Entropy of multiple bonds with restricted valence on the square lattice

Each edge of the infinite square lattice has a bond order from 0 to 2, and the four orders at a vertex must sum to 3 or 5. All such assignments have weight 1. Bound κ = lim Z^(1/N), where Z sums these weights on a rectangle of N vertices, with the outgoing edges free. The entropy per vertex is ln κ.

Bounds are rounded outwards (lower ones down, upper ones up), and the gaps between them come from the printed numbers.

Let λₙ and μₙ be the growth factors of Z per row on an open strip and on a cylinder, with rows of n vertices. Building Z column by column instead uses a matrix S that is symmetric, because the weights are mirror symmetric. Rayleigh's principle for S, with half of a strip as trial vector, gives κ^(n−m) ≥ λₙ/λₘ for even m < n, and tr Sⁿ gives κⁿ ≤ μₙ for even n (Calkin–Wilf).

Each growth factor is the top eigenvalue of a transfer matrix T, in which a row stands for the n edges that lead to the next. Rows equivalent under spatial symmetry or exchanging 0 with 2 form one class. Entry (i, j) sums the weights of all rows of class j that can follow one of class i. Rows that are forbidden, or that nothing can follow, are left out.

With no vertices a row is one free edge, so λ₀ = 3.
Strip of 1, on 0, 1: T = [6 4; 8 4], so λ₁ = 5 + √33 ≈ 10.745.
Strip of 2, on 00, 01, 02, 11: T = [8 16 6 6; 8 20 7 5; 6 14 7 5; 12 20 10 6] has the characteristic factor x³ − 43x² + 168x − 160, so λ₂ ≈ 38.774.
Cylinder of 2, joined both ways round, on 00, 01, 02, 11: T = [6 0 4 4; 0 13 0 0; 4 0 4 3; 8 0 6 4] has the characteristic factor x³ − 14x² − 2x + 12, so μ₂ ≈ 14.082.
Strip of 3, on 000, 001, 002, 010, 011, 012, 020, 021, 101, 111: T = [10 22 14 9 22 8 6 18 10 9; 11 21 19 10 28 11 7 17 13 7; 7 19 15 7 20 9 5 17 9 8; 9 20 14 10 24 8 8 18 15 6; 11 28 20 12 24 12 8 24 13 8; 8 22 18 8 24 10 6 18 16 6; 6 14 10 8 16 6 8 18 8 6; 9 17 17 9 24 9 9 17 11 6; 10 26 18 15 26 16 8 22 12 7; 18 28 32 12 32 12 12 24 14 8] maps (32, 36, 29, 33, 40, 34, 25, 32, 40, 47) to (4516, 5051, 4085, 4634, 5568, 4782, 3472, 4447, 5570, 6600), so 3472/25 ≤ λ₃ ≤ 4516/32. Numerically, λ₃ ≈ 139.91.
Cylinder of 3, on 000, 001, 002, 011, 012, 111: T = [0 21 0 0 18 5; 7 0 16 25 0 0; 0 16 0 0 16 4; 0 25 0 0 22 5; 6 0 16 22 0 0; 10 0 24 30 0 0] maps (33, 35, 27, 39, 32, 46) to (1541, 1638, 1256, 1809, 1488, 2148), so 1809/39 ≤ μ₃ ≤ 1638/35. Numerically, μ₃ ≈ 46.567.
Cylinder of 4, on 0000, 0001, 0002, 0011, 0012, 0022, 0101, 0102, 0111, 0112, 0121, 0202, 1111: T = [10 0 24 40 0 12 16 0 0 32 16 4 8; 0 36 0 0 62 0 0 25 46 0 0 0 0; 6 0 20 30 0 10 13 0 0 28 14 4 6; 10 0 30 46 0 17 20 0 0 38 22 4 7; 0 31 0 0 62 0 0 22 42 0 0 0 0; 6 0 20 34 0 13 12 0 0 28 16 2 7; 8 0 26 40 0 12 21 0 0 36 20 6 6; 0 25 0 0 44 0 0 28 33 0 0 0 0; 0 46 0 0 84 0 0 33 50 0 0 0 0; 8 0 28 38 0 14 18 0 0 35 18 6 6; 8 0 28 44 0 16 20 0 0 36 24 4 6; 4 0 16 16 0 4 12 0 0 24 8 8 3; 16 0 48 56 0 28 24 0 0 48 24 6 8], so μ₄ ≈ 170.17.

Each eigenvalue lies between a Rayleigh quotient and the largest ratio (Tv)ᵢ/vᵢ of a positive vector (Collatz–Wielandt), and what follows uses those enclosures unrounded, or the exact values. The table skips some odd n, takes the best m, and gives the least gap so far in ln κ over the entropy, Δ ≈ 1.28 per vertex.
n | m | κ ≥ | κ ≤ | gap/Δ | time
1 | 0 | 3.5815 | – | – | <0.01 s
2 | 0 | 3.5950 | 3.7526 | 3.4% | <0.01 s
3 | 2 | 3.6084 | – | 3.1% | <0.01 s
4 | 2 | 3.6084 | 3.6118 | 0.074% | <0.01 s
5 | 4 | 3.6084 | – | 0.074% | <0.01 s
6 | 4 | 3.60846 | 3.60858 | 0.0026% | 0.01 s
8 | 6 | 3.6084643 | 3.6084695 | 0.00011% | 0.1 s
10 | 8 | 3.60846439 | 3.60846466 | 5.8×10⁻⁶% | 1 s
12 | 10 | 3.608464395 | 3.608464411 | 3.5×10⁻⁷% | 14 s

Parity matters here: λ₂/λ₁ = 3.60867 exceeds κ and μ₃^(1/3) = 3.598 is below κ. The trial vector may also weight the states 0, 1, 2 along each side of the strip: (5, 6, 5) lifts √(λ₂/λ₀) from 3.5950 to 3.6054, and (5, 6, 5) lifts √(λ₄/λ₂) from 3.6084412 to 3.6084582.

Altogether 1.2832823065 ≤ ln κ ≤ 1.2832823110. With activities exp(∓0.0002/2) for state 1, μ₁₂ gives κ ≤ 3.608171309 and κ ≤ 3.608757550. By convexity, with κ ≥ 3.608464395, its share ρ of the edges obeys 0.406125 ≤ ρ ≤ 0.406189.